Temple's bound with a proved gap for a 12-site piece of the square lattice in the Hubbard model

The sites, with one orbital each, lie on a square grid:

 1   2   3   4
 5   6   7   8
         9
    10  11  12

The 14 nearest-neighbour bonds are 1–2–3–4, 5–6–7–8, 10–11–12, 1–5, 2–6, 3–7, 4–8, 7–9 and 9–11. The Hamiltonian is H = −t Σ hᵢⱼ + U Σ nᵢ↑nᵢ↓, where hᵢⱼ = Σσ (c†ᵢσ cⱼσ + h.c.) hops along a bond. Here t = 1 and U = 4, so energies are in units of t.

With four electrons and total spin 0, this finite lattice model has 1,716 multiplets, with energies E₀ ≤ E₁ ≤ …. We bound E₀ from both sides, using only products of the Hamiltonian with vectors.

Bounds are rounded outwards: lower ones (including Temple's ρ) down, and upper ones (the mean energies) up. Differences and percentages come from the printed numbers.

Temple's inequality says that a state with mean energy m and variance σ² gives E₀ ≥ m − σ²/(ρ − m), provided that m < ρ ≤ E₁. It follows from ⟨(H − E₀)(H − ρ)⟩ ≥ 0. A Ritz value for E₁ is an upper bound, so it can't serve as ρ. But the repulsion is positive, so no level Eⱼ falls as U grows, and at U = 0 all are known. The one-electron levels are ±2.7132, ±1.8277, ±1.5806, ±0.7841, ±0.4305 and 0 (twice). Listing their occupations from the lowest up, the free singlets begin:

level | occupations | energy
E₀ | 22 | −9.0818
E₁ | 211 | −8.8347
E₂ | 202 | −8.5876
E₃ | 2101 | −8.0382
E₄ | 121 | −7.9492
E₅ | 2011 | −7.7911

The free E₁ gives ρ = −8.835, but at U = 4 the best trial state has m = −8.2510627, which is above it. So start from E₃ ≥ −8.039 and raise U in steps, with the start and the steps planned from the numerical low spectrum up to the final U. Eⱼ ≥ x means that at most j levels lie below x, so finding i of them in a window under x leaves at most j − i below the window, there and at all larger U. Residuals verify each value to 10⁻⁴ (0.02 s in all, without the planning).

U | known | eigenvalues found below that | conclusion
1.7 | E₃ ≥ −8.039 | −8.0432 | E₂ ≥ −8.044
2.7 | E₂ ≥ −8.044 | −8.0532 | E₁ ≥ −8.054

So ρ = −8.054 is valid at U = 4, whereas such a chain from E₂ is estimated to end near −8.60. The trial states are Lanczos vectors grown from the free ground singlet, which has Σ⟨nᵢ↑nᵢ↓⟩ = 0.02009 + 0.04954 + 0.02773 + 0.00456 + 0.01640 + 0.04016 + 0.06896 + 0.00850 + 0.04489 + 2×0.00876 + 0.10191 = 0.40026, and so m ≈ −9.0818 + 4×0.40026. The tridiagonal matrix begins with −7.48, 0.40, 2.61, 3.95, 1.32 on its diagonal and 2.19, 3.27, 6.53, 5.16 beside it. Lehmann's bound is Temple's for the vector of the same Krylov space that makes it highest. Widths are shares of the 0.771 that m gains in all.

Lanczos steps | m ≥ E₀ | σ² | ρ − m | Temple | width | Lehmann | width
0 | −7.480 | 4.81 | −0.574 | no bound | – | no bound | –
1 | −8.050 | 0.675 | −0.004 | no bound | – | no bound | –
2 | −8.120 | 0.308 | 0.066 | −12.8 | 607% | −11.6 | 451%
3 | −8.160 | 0.135 | 0.106 | −9.44 | 166% | −8.98 | 106%
4 | −8.181 | 0.0987 | 0.127 | −8.96 | 101% | −8.56 | 49%
6 | −8.222 | 0.0688 | 0.168 | −8.64 | 54% | −8.36 | 18%
8 | −8.2433 | 0.0248 | 0.1893 | −8.38 | 18% | −8.290 | 6.1%
10 | −8.24859 | 0.00534 | 0.19459 | −8.277 | 3.7% | −8.262 | 1.7%
12 | −8.2499 | 0.00264 | 0.1959 | −8.264 | 1.8% | −8.2542 | 0.56%
15 | −8.25089 | 0.000567 | 0.19689 | −8.2538 | 0.38% | −8.2520 | 0.14%
20 | −8.2510627 | 0.0000124 | 0.1970627 | −8.251126 | 0.0082% | −8.251097 | 0.0044%

Taking E₀ ≈ −8.2510627, after eight steps the upper bound is off by 0.0078 and Temple's by 0.13. The inequality allows the admixed states to sit at ρ, 0.197 above E₀, while their typical excitation energy σ²/(m − E₀) is 0.0248/0.0078 ≈ 3.2. The numerical E₁ ≈ −7.850 in place of ρ would narrow Temple's last bracket by a factor of 2.04. Temple's last bound is −8.251126, and Lehmann's best gives −8.251097 ≤ E₀ ≤ −8.2510627. This singlet is nondegenerate, with the next at least 0.1970627 higher.